Effective mass along ∇x from the ground state's density, in a hexagonal lattice with space group P6̄2c

In the infinite continuum, H = −∇² + (∇²√ρ)/√ρ has ground state √ρ, where

ρ = 1 + 0.3 C₁ − 0.06 C₂
C₁ = [sin x − sin y − sin(x − y)] sin z
C₂ = sin(2x − y) − sin(x − 2y) − sin(x + y)

The coordinates are the phases of the reciprocal basis vectors, in which ∇² = ∂x² + ∂x∂y + ∂y² + 1.5∂z². For small k along ∇x the lowest band is φ|k|². Bound φ = m/m*, which is also a mean-field condensate's superfluid fraction at this density.

Bounds are rounded outwards (lower ones down, upper ones up). Percentages come from the printed numbers.

For periodic u, the state √ρ exp(iκ(x + u)) has energy κ²J, where J = ⟨ρ|∇(x + u)|²⟩ is a mean over the cell. The best u is exact to order κ², so φ = min J. Subdividing the cell proves 0.22 ≤ ρ ≤ 1.78, so φ ≥ 0.22. By Cauchy–Schwarz, any conserved current also gives a lower bound. A uniform one gives φ ≥ 1/⟨1/ρ⟩ ≥ 0.90. At fixed x, ρ averages to 1, so no u(x) improves on φ ≤ 1.

Any u has a residual r = ∇·ρ∇(x + u), and correcting it would lower J by exactly ⟨r (−∇·ρ∇)⁻¹ r⟩. Replacing ρ there by its extremes puts the minimum between J − R/0.22 and J − R/1.78, where R = ⟨r (−∇²)⁻¹ r⟩. These 21 waves are needed, with −∇²f = tf:

wave | t | mean square
f₁ = cos x sin z | 2.5 | 1/4
f₂ = cos y sin z + cos(x − y) sin z | 2.5 | 1/2
f₃ = cos(2x − y) − cos(x + y) | 3 | 1
f₄ = sin x | 1 | 1/2
f₅ = sin y + sin(x − y) | 1 | 1
f₆ = sin y sin z − sin(x − y) sin z | 2.5 | 1/2
f₇ = sin(2x − y) + sin(x + y) | 3 | 1
f₈ = sin 2x | 4 | 1/2
f₉ = sin 2y + sin(2x − 2y) | 4 | 1
f₁₀ = sin 2y sin z − sin(2x − 2y) sin z | 5.5 | 1/2
f₁₁ = sin x cos 2z | 7 | 1/4
f₁₂ = sin y cos 2z + sin(x − y) cos 2z | 7 | 1/2
f₁₃ = sin(3x − y) sin z − sin(2x + y) sin z | 8.5 | 1/2
f₁₄ = sin(3x − 2y) sin z − sin(x + 2y) sin z | 8.5 | 1/2
f₁₅ = sin(2x − 3y) sin z + sin(x − 3y) sin z | 8.5 | 1/2
f₁₆ = sin 3x | 9 | 1/2
f₁₇ = sin 3y + sin(3x − 3y) | 9 | 1
f₁₈ = sin(2x − y) cos 2z + sin(x + y) cos 2z | 9 | 1/2
f₁₉ = sin 2x cos 2z | 10 | 1/4
f₂₀ = sin 2y cos 2z + sin(2x − 2y) cos 2z | 10 | 1/2
f₂₁ = sin(4x − 2y) + sin(2x + 2y) | 12 | 1

∇x·∇C₁ = f₁ − 0.5 f₂ and ∇x·∇C₂ = 1.5 f₃. So u = 0 has r = 0.3 f₁ − 0.15 f₂ − 0.09 f₃ and R = 0.3²×(1/4)/2.5 + 0.15²×(1/2)/2.5 + 0.09²×1/3 ≈ 0.01620, giving 0.926 ≤ φ ≤ 0.991. Next vary u in f₁, f₂ and f₃.

−∇·(C₁∇f₁) = (1/8) f₅ − (3/8) f₇ + (1/2) f₈ − (7/8) f₁₂ + (9/8) f₁₈ − (5/4) f₁₉
−∇·(C₂∇f₁) = −(1/2) f₆ + (5/4) f₁₀ + 2 f₁₃
−∇·(C₁∇f₂) = −(1/4) f₄ + (1/8) f₅ + (3/8) f₇ − (1/2) f₉ + (7/4) f₁₁ − (7/8) f₁₂ − (9/8) f₁₈ + (5/4) f₂₀
−∇·(C₂∇f₂) = (1/2) f₆ − (5/4) f₁₀ + 2 f₁₄ − 2 f₁₅
−∇·(C₁∇f₃) = (3/4) f₆ − (3/2) f₁₀ + (9/4) f₁₃ − (9/4) f₁₄
−∇·(C₂∇f₃) = (3/4) f₇ − (9/2) f₁₆ − (9/4) f₁₇ + 3 f₂₁

With coefficients c₁, c₂ and c₃, J = 1 − 0.15 c₁ + 0.15 c₂ + 0.18 c₃ + 0.625 c₁² + 1.25 c₂² + 3 c₃². Near its minimum, u = 0.12 f₁ − 0.06 f₂ − 0.03 f₃ has J ≈ 0.98380 and
r = −0.0045 f₄ − 0.00225 f₅ + 0.00135 f₆ + 0.0189 f₇ − 0.018 f₈ − 0.009 f₉ + 0.0315 f₁₁ + 0.01575 f₁₂ + 0.03465 f₁₃ − 0.02745 f₁₄ + 0.0072 f₁₅ + 0.0081 f₁₆ + 0.00405 f₁₇ − 0.06075 f₁₈ + 0.045 f₁₉ + 0.0225 f₂₀ − 0.0054 f₂₁.
Then R ≈ 0.000655 (its largest parts being 31% from f₁₈, 18% from f₇ and 11% from f₁₃), so 0.9808 ≤ φ ≤ 0.9835. The best u has the symmetry of ∇x·∇ρ, and all such waves up to a cutoff give:

symmetrized waves in u | J ≤ | φ ≥ | φ ≤ | width/(1 − φ) | time
9 with t ≤ 3 | 0.9837 | 0.9812 | 0.9834 | 13% | 1 ms
28 with t ≤ 7 | 0.9836 | 0.9815 | 0.9833 | 11% | 1 ms
64 with t ≤ 13.5 | 0.98307 | 0.98292 | 0.98305 | 0.77% | 1 ms
145 with t ≤ 25 | 0.983028 | 0.983013 | 0.983026 | 0.077% | 3 ms
326 with t ≤ 43 | 0.9830237 | 0.9830224 | 0.9830236 | 0.0071% | 7 ms
568 with t ≤ 64 | 0.98302333 | 0.98302321 | 0.98302332 | 0.00065% | 17 ms

So 1.01726986 ≤ m*/m ≤ 1.01726998. Second order in ρ − 1 gives 1 − 0.01620, which is provably too high, by about 4.6% of 1 − φ. Along ∇z, φ lies in [0.9563, 0.9564], so that direction is heavier.

Changing the modulation gives:

ρ | second order | certified φ
1 + 0.15 C₁ − 0.03 C₂ | 0.9960 | [0.9959, 0.9960]
1 − 0.06 C₂ | 0.9973 | [0.9972, 0.9973]
1 + 0.3 C₁ | 0.9865 | [0.9858, 0.9859]